Bottom of the lowest band, from local energies, in a hexagonal lattice with plane group p3m1

A particle in the infinite continuum has H = −∇² + V, where

V = 0.1 C₁ − 0.1 C₂
C₁ = sin x − sin y − sin(x − y)
C₂ = cos 2x + cos 2y + cos(2x − 2y)

The coordinates are the phases bᵢ·r of the cell's reciprocal basis, so ∇² = ∂x² + ∂x∂y + ∂y², with energies in units of ħ²b₁²/2m. Reciprocal vectors G = (h, j) have integer entries, and |G|² = h² + hj + j². Bound the least energy E₀, which is measured from V's mean.

Bounds are rounded outwards (lower ones down, upper ones up). Percentages come from the printed numbers.

Term by term V ≥ −(0.1×3 + 0.1×3) = −0.6, and subdividing the cell proves V ≥ v = −0.334. To improve on E₀ ≥ −0.334, write H = (∇ + ∇S)†·(∇ + ∇S) + ε, with S real and periodic. Here ε = V + ∇²S − |∇S|² is the local energy of exp(−S). The first term is nonnegative and annihilates exp(−S), so min ε ≤ E₀ ≤ max ε (Barta).

Build S from C₁ and C₂. Each symmetrized wave C below has −∇²C = tC, so its coefficient in ∇Cᵢ·∇Cⱼ is that in CᵢCⱼ times (tᵢ + tⱼ − t)/2.

wave | t | size at most
C₁ | 1 | 3
C₂ | 4 | 3
C₃ = cos x + cos y + cos(x − y) | 1 | 3
C₄ = cos(2x − y) + cos(x − 2y) + cos(x + y) | 3 | 3
C₅ = sin(3x − 2y) − sin(3x − y) + sin(2x − 3y) − sin(2x + y) − sin(x − 3y) + sin(x + 2y) | 7 | 6
C₆ = sin 3x − sin 3y − sin(3x − 3y) | 9 | 3
C₇ = cos(4x − 2y) + cos(2x − 4y) + cos(2x + 2y) | 12 | 3
C₈ = cos 4x + cos 4y + cos(4x − 4y) | 16 | 3

C₁² = 3/2 − C₃ + C₄ − (1/2) C₂, so |∇C₁|² = 3/2 − (1/2) C₃ − (1/2) C₄ + (1/2) C₂
C₁C₂ = −(1/2) C₁ + (1/2) C₅ + (1/2) C₆, so ∇C₁·∇C₂ = −C₁ − (1/2) C₅ − C₆
C₂² = 3/2 + C₂ + C₇ + (1/2) C₈, so |∇C₂|² = 6 + 2 C₂ − 2 C₇ − 2 C₈

For S = s₁C₁ + s₂C₂, ε has mean −1.5 s₁² − 6 s₂², and its terms include C₁ times 0.1 − s₁ + 2 s₁s₂ and C₂ times −0.1 − 4 s₂ − 0.5 s₁² − 2 s₂².

The coefficients 0.1 and −0.025 would make ∇²S cancel V. Tuned for a term-by-term estimate, S = 0.095 C₁ − 0.026 C₂ gives
ε = −0.0175935 + 0.00006 C₁ − 0.0018645 C₂ + 0.0045125 C₃ + 0.0045125 C₄ − 0.00247 C₅ − 0.00494 C₆ + 0.001352 C₇ + 0.001352 C₈.
The waves add up to at most 0.07061 in size, so E₀ ≥ −0.0883.

Tuned for the true minimum, S = 0.089 C₁ − 0.026 C₂ gives
ε = −0.0159375 + 0.006372 C₁ − 0.0013125 C₂ + 0.0039605 C₃ + 0.0039605 C₄ − 0.002314 C₅ − 0.004628 C₆ + 0.001352 C₇ + 0.001352 C₈.
At (π, π/2), ε ≈ −0.0339, and subdivision proves −0.0356 ≤ ε ≤ 0.023 everywhere.

Since min ε is concave in S, it can be maximized numerically, and then proved by subdivision. The listed waves join S in order of their terms' sizes in the last ε above. The shortfall is measured from the upper end of −0.017720 ≤ E₀ ≤ −0.017719, which Ritz's method and a Schur complement give in 501 fully symmetric functions (the ground state is positive, so it has that symmetry).

waves in S | rounded coefficients of C₁, C₂ | E₀ ≥ | relative shortfall | time
C₁ and C₂ | 0.089, −0.026 | −0.0354 | 99.8% | 28 ms
+ C₅, C₆ | 0.092, −0.027 | −0.0267 | 51% | 33 ms
+ C₃, C₄, C₇, C₈ | 0.094, −0.026 | −0.0193 | 8.9% | 51 ms
+ 8 more from the previous row's ε | 0.095, −0.026 | −0.01832 | 3.4% | 0.2 s
+ 16 more from the previous row's ε | 0.095, −0.026 | −0.01811 | 2.2% | 1.4 s

Add one wave to C₁ and C₂ and optimize again. C₃ with a rounded coefficient of 0.0091 gives E₀ ≥ −0.0309 (removing 25% of the shortfall), C₅ with −0.00056 gives −0.0323 (18%) and C₆ with −0.00078 gives −0.0289 (37%). C₄, C₇ and C₈ each remove little or nothing.

Second-order perturbation theory gives −0.1²×(3/2)/1 − 0.1²×(3/2)/4 ≈ −0.01875, which is provably too low, by about 5.8% of |E₀|.